Five pairs in 10 random-matrix levels, with constant pairing

A grain has 10 twofold levels at ε₁, …, ε₁₀ = 0, 0.4, 1.5, 3.1, 3.7, 4.4, 6.5, 7.3, 8.3, 9. With b_i† creating a pair in level i and n_i = b_i†b_i = 0 or 1, H = Σ 2ε_i n_i − Σ G_ij b_i†b_j, where G_ij = 0.3 for all i and j. Bound the lowest energy E of 10 electrons that are all paired (252 states).

Bounds are rounded outwards (lower ones down, upper ones up). Gaps come from the printed numbers.

The best single filling of five levels gives E ≤ 17.4 − 1.5 = 15.9. Second-order perturbation theory lowers that by 0.3²/1.4 + 0.3²/2.6 + 0.3²/5.6 + 0.3²/5.8 + … (25 terms) ≈ 0.301, to 15.599, which the bounds below show to be over E. ⟨H⟩ is linear in the positive matrix P_ij = ⟨b_i†b_j⟩ of trace 5, and a single pair's energies are ≥ −0.59, 0.55, 2.69, 5.82, …, so E ≥ 5·(−0.59) = −2.95. Yang's cap of 5·6/10 = 3 on P's eigenvalues gives E ≥ 3·(−0.59) + 2·0.55 ≥ −0.67.

Projected BCS gives E ≤ 15.4695 and diagonalization gives E ≤ 15.4471, a gain of 0.4529 on the single filling, and gaps are shares of that. Minimizing ⟨H⟩ under more and more conditions that every state obeys (⪰ 0 marks a Gram matrix) gives lower bounds:
(1) P ⪰ 0, ⟨n_i⟩ ≤ 1 and Σ⟨n_i⟩ = 5 (55 moments, 20 ms): E ≥ 7.9318, gap 1659%. This optimum has |P(1,2)| = 1.00, above √((1 − ⟨n₁⟩)(1 − ⟨n₂⟩)) = √((1 − 1.00)(1 − 1.00)), which (2) forbids.
(2) Holes, ⟨b_i b_j†⟩ ⪰ 0 (55 moments, 20 ms): E ≥ 15.4282, gap 4.2%.
(3) Positive density matrices for all 45 sets of two levels (100 moments, 0.1 s): E ≥ 15.4282, no gain to these digits.
(4) ⟨n_i n_j⟩ ⪰ 0 and Σ_j ⟨n_i n_j⟩ = 5⟨n_i⟩ (100 moments, 0.1 s): E ≥ 15.4361, gap 2.4%. This optimum violates (5), with the eigenvalue −0.0021 at k = 5.
(5) The 20 matrices ⟨m b_i†b_j + (1 − m) b_j b_i†⟩ ⪰ 0, with m = n_k or 1 − n_k and i, j ≠ k (100 moments, 0.2 s): E ≥ 15.4364, gap 2.4%.
(6) Both halves of (5) separately, with Σ_(k≠i,j) ⟨n_k b_i†b_j⟩ = 4 P_ij for i ≠ j (460 moments, 0.4 s): E ≥ 15.4411, gap 1.3%.
At (5), dropping (2) gives 15.4153, (3) gives 15.4282 and (4) gives 15.4343.

Some of the moments at some of these optima (uncertified), beside the trial states':
optimum | (1) | (2) | (4) | (6) | projected BCS | diagonalization
⟨n₁⟩ | 1.00 | 0.99 | 0.99 | 0.99 | 0.99 | 0.99
⟨n₂⟩ | 1.00 | 0.99 | 0.99 | 0.99 | 0.99 | 0.99
⟨n₃⟩ | 1.00 | 0.99 | 0.99 | 0.99 | 0.99 | 0.99
⟨n₄⟩ | 1.00 | 0.95 | 0.96 | 0.96 | 0.96 | 0.96
⟨n₅⟩ | 0.63 | 0.89 | 0.90 | 0.90 | 0.92 | 0.90
⟨n₆⟩ | 0.24 | 0.13 | 0.13 | 0.13 | 0.11 | 0.12
⟨n₇⟩ | 0.05 | 0.02 | 0.02 | 0.02 | 0.02 | 0.02
⟨n₈⟩ | 0.04 | 0.01 | 0.01 | 0.01 | 0.01 | 0.01
⟨n₉⟩ | 0.02 | 0.01 | 0.01 | 0.01 | 0.01 | 0.01
⟨n₁₀⟩ | 0.02 | 0.01 | 0.01 | 0.01 | 0.005 | 0.01
P(5,1) | 0.79 | 0.02 | 0.02 | 0.02 | 0.02 | 0.02
P(5,4) | 0.79 | 0.07 | 0.06 | 0.06 | 0.05 | 0.06
P(5,6) | 0.39 | 0.28 | 0.28 | 0.27 | 0.23 | 0.26
P(5,7) | 0.18 | 0.10 | 0.08 | 0.09 | 0.09 | 0.08
P(5,10) | 0.11 | 0.05 | 0.04 | 0.04 | 0.05 | 0.04
P's top eigenvalue | 5.00 | 1.21 | 1.19 | 1.19 | 1.17 | 1.18

In all, E is 15.4411 to 15.4471, with the lower bound from step (6), whose own certificate isn't printed. Other sectors are bounded by separate runs of step (6) and of the trial states. A single electron added to level 6 blocks it and brings ε = 4.4, for an energy of 20.0930 to 20.0941, while 5 pairs have 15.4411 to 15.4471 and 6 have 24.0954 to 24.0980. The first minus the mean of the other two, an odd–even difference, is 0.3204 to 0.3259, so an unpaired electron in this level costs energy.